Two-mode Rabi model: which of two sectors lies lower

A doublet (σz = ±1, σ₊ = σ₋† = |↑⟩⟨↓|) couples to untruncated oscillators a and b. In units of a's quantum,
H = a†a + b†b + 0.25σz + 0.6(ab + a†b†)(σ₊ + σ₋).
E₁ is the lowest energy among the states that H connects to |0,0,↓⟩ (no quanta in a, none in b), and E₂ the same for |1,0,↓⟩. Enclose E₂ − E₁.

Bounds are rounded outwards (lower ones down, upper ones up), and pivots are rounded down. Gaps come from the printed numbers.

First sector. abσ₊ annihilates |0,0,↓⟩, and a†b†σ₊ and a†b†σ₋ alternately generate |0,0,↓⟩, |1,1,↑⟩, |2,2,↓⟩, |3,3,↑⟩, |4,4,↓⟩, …. In this chain d(n) = ⟨n|H|n⟩ and β(n) = ⟨n−1|H|n⟩², counting sites from 0.
|2j,2j,↓⟩: d(2j) = 2j + 2j − 0.25 = 4j − 0.25, β(2j) = 0.36(2j)².
|2j+1,2j+1,↑⟩: d(2j+1) = (2j+1) + (2j+1) + 0.25 = 4j + 2.25, β(2j+1) = 0.36(2j+1)².
Thus d = −0.25, 2.25, 3.75, 6.25, 7.75, 10.25, 11.75, 14.25, … and β = 0, 0.36, 1.44, 3.24, 5.76, 9, 12.96, 17.64, ….

Second sector. abσ₊ annihilates |1,0,↓⟩, and a†b†σ₊ and a†b†σ₋ alternately generate |1,0,↓⟩, |2,1,↑⟩, |3,2,↓⟩, |4,3,↑⟩, |5,4,↓⟩, ….
|2j+1,2j,↓⟩: d(2j) = (2j+1) + 2j − 0.25 = 4j + 0.75, β(2j) = 0.36(2j+1)(2j).
|2j+2,2j+1,↑⟩: d(2j+1) = (2j+2) + (2j+1) + 0.25 = 4j + 3.25, β(2j+1) = 0.36(2j+2)(2j+1).
Thus d = 0.75, 3.25, 4.75, 7.25, 8.75, 11.25, 12.75, 15.25, … and β = 0, 0.72, 2.16, 4.32, 7.2, 10.8, 15.12, 20.16, ….

In the first sector, ψ = (50, −13, 4, −1) has Σψ² = 2686 and Σdψ² = −625 + 380.25 + 60 + 6.25 = −178.5, and the links subtract 2(650√0.36 + 52√1.44 + 4√3.24) ≥ 919.2, so ⟨H⟩ ≤ (−178.5 − 919.2)/2686 ≤ −0.408. For any weight q > 0, a link can lower the energy by at most qψ(n)² + (β/q)ψ(n−1)², by a completed square. So H ≥ diag R, with R(n) = d(n) − q(n) − β(n+1)/q(n+1) and q(0) = 0. In the second sector, q(2j) = 1.25(2j+1) and q(2j+1) = 1.25(2j+2) give, for n ≥ 1,
R(2j) = 4j + 0.75 − 1.25(2j+1) − 0.288(2j+1) = 0.924j − 0.788,
R(2j+1) = 4j + 3.25 − 1.25(2j+2) − 0.288(2j+2) = 0.924j + 0.174.
Beyond site 3, R(n) ≥ R(4) = 1.06 ≥ x = 0.424, so there the pivots of H − x, eliminated inwards by p(n) = d(n) − x − β(n+1)/p(n+1), are at least q(n). From q(4) = 6.25, rounding down:
p(3): 6.826 − 7.2/6.25 → 5.674
p(2): 4.326 − 4.32/5.674 → 3.564
p(1): 2.826 − 2.16/3.564 → 2.219
p(0): 0.326 − 0.72/2.219 → 0.001
All are positive, so E₂ ≥ 0.424 > −0.408 ≥ E₁.

Conversely, for E₂, ψ = (20, −8, 3, −1) has Σψ² = 474 and Σdψ² = 300 + 208 + 42.75 + 7.25 = 558, and the links subtract 2(160√0.72 + 24√2.16 + 3√4.32) ≥ 354.54, so ⟨H⟩ ≤ (558 − 354.54)/474 ≤ 0.43. For E₁, q(2j) = 1.6(2j) and q(2j+1) = 1.6(2j+1) give
R(2j) = 4j − 0.25 − 1.6(2j) − 0.225(2j+1) = 0.35j − 0.475,
R(2j+1) = 4j + 2.25 − 1.6(2j+1) − 0.225(2j+2) = 0.35j + 0.2.
Beyond site 3, R(n) ≥ R(4) = 0.225 ≥ x = −0.411, and from q(4) = 6.4:
p(3): 6.661 − 5.76/6.4 → 5.761
p(2): 4.161 − 3.24/5.761 → 3.598
p(1): 2.661 − 1.44/3.598 → 2.26
p(0): 0.161 − 0.36/2.26 → 0.001
Hence 0.832 ≤ E₂ − E₁ ≤ 0.43 + 0.411 = 0.841.

With more digits, and the two gaps' sum relative to the splitting of about 0.835:
last site kept | E₁ | E₂ | both gaps/splitting | decided | time
1 | [−0.413, −0.386] | [0.13, 0.49] | 0.46 | yes | 6 ms
2 | [−0.4103, −0.4058] | [0.423, 0.439] | 0.025 | yes | 7 ms
3 | [−0.40937, −0.40882] | [0.4254, 0.4281] | 0.0039 | yes | 7 ms
4 | [−0.409306, −0.409229] | [0.42572, 0.42621] | 6.8e-4 | yes | 8 ms
5 | [−0.4092931, −0.4092839] | [0.425827, 0.425898] | 9.6e-5 | yes | 7 ms
So 0.835110 ≤ E₂ − E₁ ≤ 0.835192 from the last row, against 1 without the coupling. The last row's upper states have ⟨a†a⟩ ≈ 0.0821, ⟨b†b⟩ ≈ 0.0821 and ⟨σz⟩ ≈ −0.868, against ⟨a†a⟩ ≈ 1.18, ⟨b†b⟩ ≈ 0.176 and ⟨σz⟩ ≈ −0.746 (uncertified).

With the couplings scaled by λ:
λ | E₂ − E₁
0.25 | [0.990, 0.991]
0.5 | [0.962, 0.963]
0.75 | [0.913, 0.914]
1 | [0.835, 0.836]
1.25 | [0.714, 0.715]
1.5 | [0.502, 0.503]